Three-index conditions on a few orbitals: H₃SiPH with P–H4 at 2.1 Å, (7e, 7o)

The model geometry is Cs, with these bond lengths in Å: Si–P 2.26; Si–H1, Si–H3 1.49; Si–H2 1.49; P–H4 1.43. Angles: H2–Si–P 109°, H1–Si–P 111°, H4–P–Si 92°. Dihedrals: H1–Si–P–H4 60°, H2–Si–P–H4 180°. From there P–H4 is set to 2.1 Å, the pieces moving rigidly. H is the Coulomb Hamiltonian of 7 electrons in the 7 natural orbitals of a ²A″ CASSCF/def2-SVP solution, with 13 inner orbitals (11 a′, 2 a″) kept full. This finite model is defined by its integrals in double precision, and its lower bounds say nothing about the continuum.

Orbitals (Cs labels; main atomic weights):
1 (a′): σ(Si–H1, Si–H3); H1/H3 1s 52%, Si 3p 25%
2 (a″): σ(Si–H1, Si–H3); H1/H3 1s 57%, Si 3p 42%
3 (a′): σ(P–H4); H4 1s 50%, P 3p 48%
4 (a″): P 3p
5 (a′): σ*(P–H4); H4 1s 49%, P 3p 48%
6 (a′): σ*(Si–H1, Si–H3); H1/H3 1s 44%, Si 3s 31%
7 (a″): σ*(Si–H1, Si–H3); Si 3p 51%, H1/H3 1s 39%

The determinant Φ with occupations |2221000⟩ and unpaired spins up lies at −631.6908 hartree. E is H's lowest doublet eigenvalue, in millihartree (mEh) from there, and −E will be called the correlation energy. On which orbitals must T1 and T2′ be imposed to mend the DQG lower bound?

Energy bounds are rounded outwards (lower ones down, upper ones up). The gaps and percentages that follow come from the printed numbers.

⟨H⟩ is linear in the one- and two-electron density matrices (the moments), so its minimum under conditions that every state obeys is a lower bound, here certified in interval arithmetic. The minimizing moments are called the optimum. With annihilators a, occupations n = a†a and their total N, ⟨B†B⟩ ≥ 0 for any linear combination B of monomials aa (D), a†a† (Q) or a†a (G). For aaa (T1) or a†aa (T2), the three-electron terms cancel in ⟨B†B + BB†⟩ ≥ 0. T2′ is ⟨B†B + CC†⟩ ≥ 0, where C is of type a†aa and B adds single annihilators to it. With S_z = S = 1/2, the sum rules are ⟨X(N↑ − 4)⟩ = ⟨X(N↓ − 3)⟩ = ⟨XS₊⟩ = 0 for X = 1 or a†a.

Full CI (392 ²A″ functions) gives a state Ψ with the leading weights |2221000⟩ 0.900, |2201200⟩ 0.069, |2211100⟩ 0.011, |1121011⟩ 0.0075, |2021020⟩ 0.0031, |0221020⟩ 0.0028 and occupations 1.983, 1.978, 1.848, 1.000, 0.152, 0.022, 0.016. Ψ proves E ≤ −68.7826 and is numerically exact, so a lower bound's gap to that is its own slack. DQG gives E ≥ −69.614 in 0.9 s, a gap of 0.8314 mEh, or 1.2% of the correlation energy.

Restricted to k orbitals, T1 and T2′ are matrices with one row for each operator, or C(2k,3) + 2k C(2k,2) + 2k rows. The DQG optimum, with (uncertified) occupations 1.981, 1.979, 1.847, 1.001, 0.153, 0.021, 0.018, violates them by over 10⁻⁵ on 4 of the 21 pairs, 22 of the 35 triples and 35 of the 35 quadruples of orbitals. An eigenvalue is the least value of a condition's mean square over B with coefficients of norm 1. Each line below adds the conditions on one of the most violated sets to DQG, or on all sets of a size at once, as separate matrices.
orbitals | rows | lowest eigenvalue | E ≥ | DQG gap closed
{6,7} | 32 | −0.00061 | −69.583 | 3.7%
{4,7} | 32 | −0.00034 | −69.613 | 0.1%
{3,5,6} | 116 | −0.0015 | −69.602 | 1.4%
{1,2,3} | 116 | −0.0010 | −69.611 | 0.4%
{2,3,5} | 116 | −0.00099 | −69.612 | 0.2%
{2,3,4,5} | 288 | −0.0026 | −69.593 | 2.5%
{3,4,5,6} | 288 | −0.0020 | −69.587 | 3.2%
{1,3,5,6} | 288 | −0.0018 | −69.566 | 5.8%
{2,3,5,6} | 288 | −0.0018 | −69.597 | 2.0%
all pairs | 672 | – | −69.581 | 4.0%
all triples | 4060 | – | −69.461 | 18%

Now grow the best of those quadruples, 1 [σ(Si–H1, Si–H3)], 3 [σ(P–H4)], 5 [σ*(P–H4)] and 6 [σ*(Si–H1, Si–H3)], by adding each time the orbital that exposes the lowest eigenvalue. The DQG optimum violates T1 on the set. Take B₁ = a₆↑a₅↓a₅↑ and B₂ = a₆↑a₅↓a₃↑ (braces are anticommutators).
rounded mean of | Ψ | DQG
{B₁†, B₁} = n₅↑n₅↓n₆↑ + (1−n₅↑)(1−n₅↓)(1−n₆↑) = 1 − n₅↑ − n₅↓ − n₆↑ + n₅↑n₅↓ + n₅↑n₆↑ + n₅↓n₆↑ | 0.9087 | 0.9116
{B₂†, B₂} = n₃↑n₅↓n₆↑ + (1−n₃↑)(1−n₅↓)(1−n₆↑) | 0.0021 | 0.0008
{B₁†, B₂} = [n₅↓n₆↑ − (1−n₅↓)(1−n₆↑)]a†₅↑a₃↑ = −(1 − n₅↓ − n₆↑)a†₅↑a₃↑ | −0.0412 | −0.0417
In the last column the cross term's size exceeds the Cauchy–Schwarz limit √(0.9116×0.0008) = 0.0270. For B = B₁ + 15B₂, ⟨B†B + BB†⟩ = 0.9116 + 225×0.0008 − 30×0.0417 = −0.1594, against 0.1452 in Ψ.
The DQG optimum violates T2′ on the set. Take B₁ = a†₆↑a₃↓a₃↑ and B₂ = a†₆↑a₅↑a₃↓.
rounded mean of | Ψ | DQG
{B₁†, B₁} = n₃↑n₃↓(1−n₆↑) + (1−n₃↑)(1−n₃↓)n₆↑ = n₆↑ + n₃↑n₃↓ − n₃↑n₆↑ − n₃↓n₆↑ | 0.9088 | 0.9117
{B₂†, B₂} = n₃↓n₅↑(1−n₆↑) + (1−n₃↓)(1−n₅↑)n₆↑ | 0.0021 | 0.0007
{B₁†, B₂} = −[n₃↓(1−n₆↑) − (1−n₃↓)n₆↑]a†₃↑a₅↑ = −(n₃↓ − n₆↑)a†₃↑a₅↑ | −0.0412 | −0.0418
In the last column the cross term's size exceeds the Cauchy–Schwarz limit √(0.9117×0.0007) = 0.0253. For B = B₁ + 15B₂, ⟨B†B + BB†⟩ = 0.9117 + 225×0.0007 − 30×0.0418 = −0.1848, against 0.1453 in Ψ. With 288 rows on {1,3,5,6} (1.0 s), E ≥ −69.566: 5.8% of the DQG gap is closed.

Adding orbital 2, 4 or 7 would expose an eigenvalue of −0.00095, −0.0011 or −0.0012, so 7 [σ*(Si–H1, Si–H3)] is next. The previous optimum violates T2′ on the enlarged set. For B = a†₆↓a₇↑a₆↑, {B†, B} = n₆↑(1−n₆↓)n₇↑ + (1−n₆↑)n₆↓(1−n₇↑) = n₆↓ − n₆↑n₆↓ + n₆↑n₇↑ − n₆↓n₇↑ has the mean 0.0001 in Ψ, but −0.0007 in that optimum. With 580 rows on {1,3,5,6,7} (1.2 s), E ≥ −69.451: 20% of the DQG gap is closed.

Adding orbital 2 or 4 would expose an eigenvalue of −0.0015 or −0.0016, so 4 [P 3p] is next. The previous optimum violates T1 on the enlarged set. Take B₁ = a₇↑a₄↓a₃↑ and B₂ = a₇↑a₅↓a₄↑.
rounded mean of | Ψ | optimum
{B₁†, B₁} = n₃↑n₄↓n₇↑ + (1−n₃↑)(1−n₄↓)(1−n₇↑) = 1 − n₃↑ − n₄↓ − n₇↑ + n₃↑n₄↓ + n₃↑n₇↑ + n₄↓n₇↑ | 0.0718 | 0.0732
{B₂†, B₂} = n₄↑n₅↓n₇↑ + (1−n₄↑)(1−n₅↓)(1−n₇↑) | 0.0084 | 0.0070
{B₁†, B₂} = [n₇↑ + (1−n₇↑)]a†₃↑a†₄↓a₅↓a₄↑ = a†₃↑a†₄↓a₅↓a₄↑ | −0.0231 | −0.0233
In the last column the cross term's size exceeds the Cauchy–Schwarz limit √(0.0732×0.0070) = 0.0226. For B = B₁ + 3B₂, ⟨B†B + BB†⟩ = 0.0732 + 9×0.0070 − 6×0.0233 = −0.0036, against 0.0088 in Ψ. With 1,024 rows on {1,3,4,5,6,7} (3.4 s), E ≥ −69.245: 44% of the DQG gap is closed.

Orbital 2 [σ(Si–H1, Si–H3)] comes last. The previous optimum violates T1 on the enlarged set. Take B₁ = a₇↓a₄↓a₁↑ and B₂ = a₇↓a₆↓a₂↑.
rounded mean of | Ψ | optimum
{B₁†, B₁} = n₁↑n₄↓n₇↓ + (1−n₁↑)(1−n₄↓)(1−n₇↓) = 1 − n₁↑ − n₄↓ − n₇↓ + n₁↑n₄↓ + n₁↑n₇↓ + n₄↓n₇↓ | 0.00503 | 0.00459
{B₂†, B₂} = n₂↑n₆↓n₇↓ + (1−n₂↑)(1−n₆↓)(1−n₇↓) | 0.00050 | 0.00035
{B₁†, B₂} = [n₇↓ + (1−n₇↓)]a†₁↑a†₄↓a₆↓a₂↑ = a†₁↑a†₄↓a₆↓a₂↑ | −0.00141 | −0.00172
In the last column the cross term's size exceeds the Cauchy–Schwarz limit √(0.00459×0.00035) = 0.00127. For B = B₁ + 2B₂, ⟨B†B + BB†⟩ = 0.00459 + 4×0.00035 − 4×0.00172 = −0.00089, against 0.00139 in Ψ.
The previous optimum violates T2′ on the enlarged set. Take B₁ = a†₁↓a₆↑a₂↑ and B₂ = a†₂↓a₇↑a₂↑.
rounded mean of | Ψ | optimum
{B₁†, B₁} = (1−n₁↓)n₂↑n₆↑ + n₁↓(1−n₂↑)(1−n₆↑) = n₁↓ − n₁↓n₂↑ − n₁↓n₆↑ + n₂↑n₆↑ | 0.00607 | 0.00655
{B₂†, B₂} = n₂↑(1−n₂↓)n₇↑ + (1−n₂↑)n₂↓(1−n₇↑) | 0.00429 | 0.00350
{B₁†, B₂} = −[n₂↑ + (1−n₂↑)]a†₂↓a†₆↑a₇↑a₁↓ = −a†₂↓a†₆↑a₇↑a₁↓ | 0.00504 | 0.00497
In the last column the cross term's size exceeds the Cauchy–Schwarz limit √(0.00655×0.00350) = 0.00479. For B = 2B₁ − 3B₂, ⟨B†B + BB†⟩ = 4×0.00655 + 9×0.00350 − 12×0.00497 = −0.00194, against 0.00241 in Ψ. With 1,652 rows on {1,2,3,4,5,6,7} (17 s), E ≥ −68.7895: 99.2% of the DQG gap is closed, and 0.0069 mEh (0.010% of the correlation energy) is left.